A lower bound from overlapping impurity models for a C₁₂H₁₀ hydrocarbon with one pentagon and one heptagon in the Hubbard model

The molecule is C₁₂H₁₀, with the SMILES C=C1C=CC2=CC(=C)C=C2C=C1. Its 12 carbons, numbered in that order, have one π orbital each, and the 13 bonds are 1–2–…–8, 9–10–11–12, 2–12, 5–10 and 7–9. The Hamiltonian is H = −t Σ hᵢⱼ + U Σ nᵢ↑nᵢ↓, where hᵢⱼ = Σσ (c†ᵢσ cⱼσ + h.c.) hops along a bond. Here t = 1 and U = 1, so energies are in units of t.

We bound E₀, the lowest energy of this finite lattice model with 12 π electrons, by writing H as small impurity models plus free electrons.

Bounds are rounded outwards (lower ones down, upper ones up, after a tiny safety margin that can shift even round values). Gaps and their percentages come from the printed numbers.

The Hückel levels are −2.366, −1.882, −1.356, −1.270, −0.477, −0.327, 0.181, 0.738, 0.804, 1.837, 2.022 and 2.095, so 12 free electrons close a shell below a gap of 0.508. The best determinant found gives −12.336 and a Lanczos vector of spin 0 over 853,776 determinants gives E₀ ≤ −12.575. The difference, 0.239, serves as the correlation energy.

Let P be the spin-summed density matrix of free electrons at a temperature τ. For τ = 0.2, the best of seven tried for single atoms, the chemical potential is −0.03 and the occupations, each rounded from its full value, are over 1.99 (×4), 1.80, 1.62, 0.51, 0.04, 0.03 and under 0.01 (×3). In P, atom i is tied to just one other orbital, its bath fᵢ ∝ Σ Pᵢⱼcⱼ over j ≠ i. Since n↑n↓ = 0.5(n − 1)² + 0.5(n − 1), we take from H, for each atom, the two-orbital piece 0.5(nᵢ − 1)² − vΣσ(c†ᵢσfᵢσ + h.c.) + a(nᵢ − 1) + b(Σσ f†ᵢσfᵢσ − 1), with fᵢ normalized. What remains has no interaction, and the lowest energies of all the parts add up to a lower bound, although the fᵢ overlap. A piece's lowest energy is taken over all electron numbers. Below, fᵢ is row i of 100P, rounded and without its smallest entries, for the first of the equivalent atoms; v, a and b are tuned; and the slack is the piece's mean in the symmetry-averaged trial state less its bound.

atoms | fᵢ ∝ | v | a | b | energy ≥ | slack
1 | 70c₂ − 23c₄ − 23c₁₁ − 12c₈ + 8c₆ + 8c₉ + 5c₅ + 5c₁₀ − 3c₇ | 0.16 | 0.18 | 0.1 | −0.1580 | 0.047
2 | 70c₁ + 47c₃ + 47c₁₂ − 10c₅ − 10c₁₀ + 5c₇ + 3c₄ − 3c₈ + 3c₁₁ | 0.45 | 0.05 | 0.05 | −0.6841 | 0.023
3, 12 | 74c₄ + 47c₂ − 23c₆ − 13c₁₁ + 10c₉ − 10c₁₀ + 8c₈ + 5c₁₂ | 0.29 | 0.11 | 0.14 | −0.3819 | 0.031
4, 11 | 74c₃ + 51c₅ − 23c₁ − 13c₁₂ − 10c₇ − 10c₉ − 9c₁₁ + 7c₁₀ + 5c₈ + 3c₂ | 0.3 | 0.23 | 0.23 | −0.4001 | 0.030
5, 10 | 64c₆ + 51c₄ + 42c₁₀ − 18c₈ − 13c₉ − 10c₂ − 10c₁₂ + 7c₁₁ − 6c₇ + 5c₁ | 0.39 | 0.27 | 0.34 | −0.5707 | 0.026
6, 9 | 64c₅ + 49c₇ − 23c₃ − 18c₉ − 13c₁₀ − 10c₁₁ + 10c₁₂ + 8c₁ + 7c₈ | 0.26 | 0.06 | 0.12 | −0.3283 | 0.037
7 | 67c₈ + 49c₆ + 49c₉ − 10c₄ − 10c₁₁ − 6c₅ − 6c₁₀ + 5c₂ − 3c₁ | 0.55 | 0.48 | 0.46 | −0.8782 | 0.017
8 | 67c₇ − 18c₅ − 18c₁₀ − 12c₁ + 8c₃ + 8c₁₂ + 7c₆ + 7c₉ + 5c₄ + 5c₁₁ − 3c₂ | 0.14 | 0.14 | −0.12 | −0.1452 | 0.051

The 12 pieces add up to at least −5.2275. H's one-body matrix less theirs has eigenvalues e = −2.128, −1.437, −1.130, −0.963, −0.219, −0.216, −0.211, −0.210, −0.206, 0.523, 0.819 and 1.036, and the remainder is Σ e(n − 1) over those orbitals. With 12 electrons Σ e(n − 1) is at least −7.845, so E₀ ≥ −7.845 − 5.2275 = −13.0725. The 12 pieces' slacks add up to 0.386, which is 78% of the 0.4975 between this and the upper bound. The pieces take so much hopping that the gap at the Fermi level shrinks from 0.508 to almost nothing in the remainder.

With P unrounded, τ sets how far the baths reach. A piece can also be a bond with its baths (orthogonalized to it and each other), any one-body terms and tuned shares of U. Each bound is found and verified in about 0.3 s for atoms and 1.9 s for bonds, and gaps are shares of the correlation energy.

τ | neighbours' share of Σ Pᵢⱼ², i ≠ j | E₀ ≥ from 12 atoms | gap | E₀ ≥ from 13 bonds | gap
0.1 | 84% | −13.092 | 216% | −12.734 | 67%
0.2 | 89% | −13.052 | 200% | −12.768 | 81%
0.3 | 92% | −13.097 | 218% | −12.766 | 80%
0.5 | 96% | −13.275 | 293% | −12.762 | 78%
0.7 | 98% | −13.422 | 354% | −12.788 | 89%
1 | 99% | −13.545 | 406% | −12.829 | 106%
2 | 99.9% | −13.664 | 456% | −12.882 | 128%

At τ = 0.1, the 18 connected triples with their baths (up to six orbitals, 55 s) give E₀ ≥ −12.625, a gap of 21%. Without baths, the bounds and gaps are −15.271 (1128%) for atoms, −14.401 (764%) for bonds, −13.683 (464%) for triples and −13.107 (223%) for connected sets of four. At best, −12.625 ≤ E₀ ≤ −12.575. At other U, the best of those temperatures give:

U | best determinant | E₀ ≤ | τ | E₀ ≥ from atoms | gap | τ | E₀ ≥ from bonds | gap
0.5 | −13.844 | −13.903 | 0.1 | −14.047 | 244% | 0.1 | −13.952 | 83%
2 | −9.480 | −10.281 | 0.5 | −11.493 | 151% | 0.7 | −10.717 | 54%
4 | −5.672 | −7.044 | 1 | −9.040 | 145% | 1 | −7.745 | 51%
8 | −2.960 | −4.021 | 2 | −5.869 | 174% | 2 | −4.612 | 56%